Sturmian bounds for LiHe₂H₃⁹⁺ as a piece of the triangular lattice

Nuclei 1–6, of charges 3, 2, 1, 1, 2, 1, are fixed in the xy plane at (0,0), (2,0), (3,1), (5,1), (6,2) and (7,1), with x in units of 0.3 and y in units of 0.3√3. An electron in ℝ³, at distances r₁, …, r₆ from them, has H = −½Δ − 3/r₁ − 2/r₂ − 1/r₃ − 1/r₄ − 2/r₅ − 1/r₆ in atomic units. We enclose its ground energy E.

Bounds are rounded outwards (lower ones down, upper ones up), and the ratios Mv/v up for E's lower bound and down for its upper one. Gaps and percentages of −E come from the printed bounds.

The point group is Cs, and no two sites are equivalent. The table gives the distances Rᵢⱼ, the potential of the other charges Zⱼ, and ⟨H⟩ (rounded up) in each nucleus's own 1s orbital. Distances, overlaps and matrices are shown rounded, but used unrounded.
site | to 1 | to 2 | to 3 | to 4 | to 5 | to 6 | Σ Zⱼ/Rᵢⱼ | 1s energy
1 | 0 | 0.6 | 1.04 | 1.59 | 2.08 | 2.16 | 6.35 | −10.5
2 | 0.6 | 0 | 0.6 | 1.04 | 1.59 | 1.59 | 9.52 | −10.1
3 | 1.04 | 0.6 | 0 | 0.6 | 1.04 | 1.2 | 10.6 | −7.34
4 | 1.59 | 1.04 | 0.6 | 0 | 0.6 | 0.6 | 10.5 | −7.07
5 | 2.08 | 1.59 | 1.04 | 0.6 | 0 | 0.6 | 7.00 | −8.27
6 | 2.16 | 1.59 | 1.2 | 0.6 | 0.6 | 0 | 8.48 | −6.20
Site 1 gives E ≤ −10.5, and merging all 10 units of charge gives E ≥ −50.

In the inner product of −½Δ + k²/2, k/rᵢ = Σₙ Pᵢₙ/n, where Pᵢₙ projects on the n² Sturmians of shell n about site i (hydrogen orbitals, all with exponent k). So H ≥ −k²/2 exactly when K = Σ ZᵢPᵢₙ/n is at most k (Birman–Schwinger). Past shell N, replacing 1/n by 1/(N+1) raises K and gives a lower bound on E, while replacing it by 0 gives an upper bound. As Σₙ Pᵢₙ = 1, either leaves a finite matrix.

For N = 1, K ≤ 5 + ½Σ ZᵢPᵢ₁, and that sum's nonzero eigenvalues are those of Mᵢⱼ = S(Rᵢⱼ)Zⱼ, with the overlap S(R) = (1+kR)e^(−kR). For a positive v, the top one lies between the least and greatest (Mv)ᵢ/vᵢ (Collatz–Wielandt). At k = 6.6, S(0.6) = 0.095, S(1.04) = 0.0083, S(1.2) = 0.0032 and the rest are under 0.0005. Here are M and a v:
M | 1 | 2 | 3 | 4 | 5 | 6 | v | Mv/v
1 | 3 | 0.189 | 0.008 | <0.001 | <0.001 | <0.001 | 1 | 3.198
2 | 0.284 | 2 | 0.095 | 0.008 | 0.001 | <0.001 | 1 | 2.388
3 | 0.025 | 0.189 | 1 | 0.095 | 0.017 | 0.003 | 1 | 1.329
4 | 0.001 | 0.017 | 0.095 | 1 | 0.189 | 0.095 | 1 | 1.396
5 | <0.001 | 0.001 | 0.008 | 0.095 | 2 | 0.095 | 1 | 2.199
6 | <0.001 | 0.001 | 0.003 | 0.095 | 0.189 | 1 | 1 | 1.288
So K ≤ 5 + 3.198/2 ≤ 6.6, and E ≥ −21.78.
For the upper bound, K ≥ Σ ZᵢPᵢ₁. At k = 3.6, S(0.6) = 0.364, S(1.04) = 0.112, S(1.2) = 0.071, S(1.59) = 0.022, S(2.08) = 0.0048 and S(2.16) = 0.0036. Here are M and a v:
M | 1 | 2 | 3 | 4 | 5 | 6 | v | Mv/v
1 | 3 | 0.729 | 0.112 | 0.022 | 0.010 | 0.004 | 27 | 3.613
2 | 1.093 | 2 | 0.364 | 0.112 | 0.044 | 0.022 | 21 | 3.614
3 | 0.337 | 0.729 | 1 | 0.364 | 0.225 | 0.071 | 10 | 3.705
4 | 0.066 | 0.225 | 0.364 | 1 | 0.729 | 0.364 | 5 | 3.615
5 | 0.014 | 0.044 | 0.112 | 0.364 | 2 | 0.364 | 3 | 3.664
6 | 0.011 | 0.044 | 0.071 | 0.364 | 0.729 | 1 | 2 | 3.970
So K reaches 3.613 ≥ 3.6, and E ≤ −6.48.

More shells, with k tuned, give these bounds in interval arithmetic. Only functions invariant under Cs are needed, as the ground state is positive.
N | functions | tail 10/(N+1) | lower | upper | gap/(−E) | time
1 | 6 | 5 | −21.4 | −6.5 | 128% | 70 ms
2 | 24 | 10/3 | −15.3 | −8.4 | 59% | 50 ms
3 | 60 | 5/2 | −13.3 | −9.6 | 32% | 60 ms
4 | 120 | 2 | −12.4 | −10.3 | 18% | 70 ms
6 | 336 | 10/7 | −11.87 | −11.23 | 5.5% | 0.3 s
8 | 720 | 10/9 | −11.75 | −11.49 | 2.2% | 0.9 s
11 | 1716 | 5/6 | −11.695 | −11.599 | 0.83% | 6.0 s
From N = 6 to 11 the gap falls like N^−3.1. The upper bound passes site 1's −10.5 by N = 6. An uncertified Ritz calculation in 321 Gaussians gives −11.660.

A cut only misprices the weight beyond it. Here, uncertified, are the N = 11 trial state's weights ⟨Pᵢₙ⟩ in percent, the Gaussians' ⟨1/rᵢ⟩ = −∂E/∂Zᵢ, and the same derivative of the N = 2 lower bound.
site | n=1 | 2 | 3 | 4 | 5 | 6 | 7 | 8 | n>8 | ⟨1/rᵢ⟩ | at N=2
1 | 53.0 | 28.4 | 13.2 | 3.3 | 0.9 | 0.5 | 0.2 | 0.1 | 0.4 | 2.50 | 4.58
2 | 48.5 | 34.6 | 10.8 | 2.7 | 1.1 | 0.7 | 0.3 | 0.2 | 1.1 | 2.34 | 2.47
3 | 12.5 | 28.9 | 32.3 | 14.5 | 4.6 | 2.2 | 1.2 | 0.8 | 3.0 | 1.42 | 1.72
4 | 2.4 | 7.8 | 19.1 | 27.1 | 20.1 | 9.1 | 4.6 | 2.7 | 7.1 | 0.870 | 1.63
5 | 0.4 | 1.5 | 5.1 | 12.9 | 22.1 | 22.2 | 12.9 | 6.8 | 16.1 | 0.601 | 1.63
6 | 0.2 | 1.3 | 4.4 | 11.4 | 20.9 | 22.6 | 14.2 | 7.5 | 17.5 | 0.577 | 1.63
So ⟨−½Δ⟩ ≈ −11.66 + 3×2.50 + 2×2.34 + 1.42 + 0.870 + 2×0.601 + 0.577 ≈ 4.6. Cutting only some sites from 8 shells to 2 drops the lower bound from −11.75 to −12.99 for {5} (11% of −E), −12.35 for {6} (5.2%), −12.15 for {4} (3.4%), −11.91 for {3} (1.4%), −11.86 for {2} (0.95%) and −11.84 for {1} (0.78%).

Multiplying every length by t, at N = 8, with the nuclear repulsion U ≥ 40.84/t:
t | E | gap/(−E) | E + U at least
0.25 | [−26.052, −26.012] | 0.15% | 137
0.5 | [−17.774, −17.697] | 0.44% | 63.9
0.75 | [−13.95, −13.79] | 1.2% | 40.5
1 | [−11.75, −11.49] | 2.3% | 29.0
1.25 | [−10.34, −9.94] | 4.0% | 22.3
1.5 | [−9.40, −8.80] | 6.8% | 17.8
2 | [−8.33, −7.20] | 16% | 12.0
E rises with t (Lieb–Simon), so each row's lower bound holds out to the next, starting from −50 at t = 0. That keeps E + U above Li²⁺'s −4.5 for all t ≤ 2.